Intermediate Hamiltonians for the Hellmann pseudopotential

In the continuum in three dimensions, H = −½∇² + V(r) in atomic units, with V(r) = −1/r + 0.5e^(−0.5r)/r. Bound the lowest level E with ℓ = 0 and with ℓ = 1, by splitting off a solvable Coulomb Hamiltonian H₀ and projecting the rest on N functions. Errors, in brackets, are relative to the binding energy.

Bounds are rounded outwards (lower ones down, upper ones up), and the Sturmians' κ and Z in the safe direction. Errors come from the printed numbers.

Write H = H₀ + W with W > 0. By Cauchy–Schwarz, W ≥ Σ|i⟩(B⁻¹)ᵢⱼ⟨j| for any N functions, where Bᵢⱼ = ⟨i|1/W|j⟩. Bazley takes H₀'s lowest eigenstates, so the levels are bounded below by those of an N×N matrix, but capped at the first level of H₀ that is left out. Ritz's upper bound uses ⟨i|W|j⟩ in place of B⁻¹. Integrals and eigenvalues are enclosed in interval arithmetic, and errors are measured from the middle of a validated node count's interval. The tables give that matrix's lowest eigenvalue, the cap, and the resulting bounds.

For ℓ = 0, −0.27121370 < E < −0.27121369, and the next level is between −0.09391 and −0.09390. The base potential −1.05/r leaves W = 0.05/r + 0.5e^(−0.5r)/r. H₀'s levels begin −0.55125, −441/3200 and −49/800, and its first two reduced radial functions are r e^(−21r/20) and (1 − 21r/40)r e^(−21r/40). In the first, ⟨1/W⟩ ≈ 6.16548, whose inverse 0.162193 replaces ⟨W⟩ = 53403/135200 ≈ 0.394993. For N = 2, with normalized functions, B ≈ [[6.16548, −5.67024], [−5.67024, 78.7840]] and B⁻¹ ≈ [[0.173690, 0.0125008], [0.0125008, 0.0135926]].
N | matrix's lowest | cap | lower | Ritz | lower, next level
1 | −0.3891 | −441/3200 | −0.390 (44%) | −0.156 (42%) | −0.1379 (47%)
2 | −0.3782 | −49/800 | −0.379 (40%) | −0.231 (15%) | −0.1237 (32%)
3 | −0.3749 | −441/12800 | −0.375 (38%) | −0.236 (13%) | −0.1219 (30%)
4 | −0.3735 | −0.02205 | −0.374 (38%) | −0.238 (12%) | −0.1212 (29%)
6 | −0.3724 | −9/800 | −0.373 (38%) | −0.239 (12%) | −0.1207 (29%)

The deeper base −5.2/r, tuned for N = 6, has the levels −13.52, −3.38 and −338/225. In its lowest state, ⟨1/W⟩ ≈ 0.0625179, whose inverse 15.9954 replaces ⟨W⟩ = 7190066/297025 ≈ 24.2069. For N = 2, with normalized functions, B ≈ [[0.0625179, −0.0238935], [−0.0238935, 0.258646]] and B⁻¹ ≈ [[16.5808, 1.53172], [1.53172, 4.00779]].
N | matrix's lowest | cap | lower | Ritz | lower, next level
1 | 2.475 | −3.38 | −3.38 (1150%) | 10.7 (4050%) | −3.38 (3500%)
2 | −0.1117 | −338/225 | −1.51 (457%) | 0.074 (127%) | −1.51 (1510%)
3 | −0.27780 | −0.845 | −0.845 (212%) | −0.243 (10%) | −0.845 (800%)
4 | −0.2854 | −0.5408 | −0.541 (99%) | −0.2633 (2.9%) | −0.541 (476%)
6 | −0.2854 | −338/1225 | −0.286 (5.5%) | −0.2635 (2.8%) | −0.276 (194%)
The cap sets the lower bound on E at N = 1, 2, 3 and 4.

Bound Coulomb states are not complete, but the Sturmians Sₙ, which are r e^(−κr) times Laguerre polynomials orthonormal in the weight 1/r, are. With a base −Z/r, they make H₀ + ½κ² diagonal, with entries κ(n + 1) − Z for n = 0, 1, …. Projecting W on Sₙ/r then proves E ≥ −½κ² if that diagonal plus B⁻¹ is positive, and no omitted entry is negative. Any Z ≥ 1 keeps W positive, and Z is taken about as large as the omitted entries allow. The Ritz column uses its own κ, at which −½κ² is its result. For N = 1, κ = 0.73672 and Z = 1.47 give the entries −0.73328 and 0.00344, and B⁻¹ ≈ 0.7332817 lifts the first to 1.7×10⁻⁶. For N = 2, κ = 0.7364982 and Z = 2.2 give the entries −1.4635018, −0.7270036 and 0.0094946. Then B ≈ [[0.6797626075, −0.04783649031], [−0.04783649031, 0.7272548472]], and the sum [[0.014441209, 0.097214349], [0.097214349, 0.65442465]] has determinant 5.3×10⁻⁸.
N | κ | Z | lower | Sturmian Ritz | time
1 | 0.73672 | 1.47 | −0.27138 (0.061%) | −0.2613 (3.7%) | 80 ms
2 | 0.7364982 | 2.2 | −0.2712148 (0.00041%) | −0.27111 (0.038%) | 0.2 s
From below, one Sturmian beats the best result with six bound states.

For ℓ = 1, −0.106012625 < E < −0.106012623, and the next level is between −0.05026 and −0.05025. With the base −1.05/r, H₀'s levels begin −441/3200, −49/800 and −441/12800, and its first two reduced radial functions are r²e^(−21r/40) and (1 − 7r/40)r²e^(−7r/20). In the first, ⟨1/W⟩ ≈ 57.0374, whose inverse 0.0175324 replaces ⟨W⟩ ≈ 0.0407645. For N = 2, with normalized functions, B ≈ [[57.0374, −39.5479], [−39.5479, 227.234]] and B⁻¹ ≈ [[0.0199384, 0.00347009], [0.00347009, 0.00500469]].
N | matrix's lowest | cap | lower | Ritz | lower, next level
1 | −0.1203 | −49/800 | −0.121 (14%) | −0.0970 (8.5%) | −0.0613 (22%)
2 | −0.1181 | −441/12800 | −0.119 (12%) | −0.1019 (3.9%) | −0.0561 (12%)
3 | −0.1173 | −0.02205 | −0.118 (11%) | −0.1027 (3.1%) | −0.0556 (11%)
4 | −0.1169 | −49/3200 | −0.117 (10%) | −0.1030 (2.8%) | −0.0554 (10%)
6 | −0.1166 | −441/51200 | −0.117 (10%) | −0.1033 (2.6%) | −0.0552 (9.8%)

The deeper base −3.6/r, tuned for N = 6, has the levels −1.62, −0.72 and −0.405. In its lowest state, ⟨1/W⟩ ≈ 0.491227, whose inverse 2.03572 replaces ⟨W⟩ ≈ 2.60748. For N = 2, with normalized functions, B ≈ [[0.4912269, −0.1864675], [−0.1864675, 1.295620]] and B⁻¹ ≈ [[2.15336, 0.309915], [0.309915, 0.816435]].
N | matrix's lowest | cap | lower | Ritz | lower, next level
1 | 0.4157 | −0.72 | −0.720 (579%) | 0.99 (1030%) | −0.720 (1330%)
2 | −0.0643 | −0.405 | −0.405 (282%) | −0.040 (62%) | −0.405 (706%)
3 | −0.10429 | −0.2592 | −0.260 (145%) | −0.1027 (3.1%) | −0.260 (417%)
4 | −0.1060685 | −0.18 | −0.180 (70%) | −0.105924 (0.084%) | −0.180 (258%)
6 | −0.1060774 | −81/800 | −0.106078 (0.062%) | −0.105946 (0.063%) | −0.1013 (102%)
The cap sets the lower bound on E at N = 1, 2, 3 and 4.

With Sturmians, the entries are κ(n + 2) − Z. For N = 1, κ = 0.46085 and Z = 1.38 give the entries −0.4583 and 0.00255, and B⁻¹ ≈ 0.458314 lifts the first to 0.000014. For N = 2, κ = 0.460481 and Z = 1.84 give the entries −0.919038, −0.458557 and 0.001924. Then B ≈ [[1.0835904, −0.069792363], [−0.069792363, 1.0986293]], and the sum [[0.0076115, 0.058867], [0.058867, 0.45541]] has determinant 1.0×10⁻⁶.
N | κ | Z | lower | Sturmian Ritz | time
1 | 0.46085 | 1.38 | −0.10620 (0.18%) | −0.1041 (1.8%) | 70 ms
2 | 0.460481 | 1.84 | −0.1060214 (0.0083%) | −0.10585 (0.15%) | 0.2 s
3 | 0.46046288 | 2.3 | −0.10601304 (0.00039%) | −0.105997 (0.015%) | 0.4 s
From below, two Sturmians beat the best result with six bound states.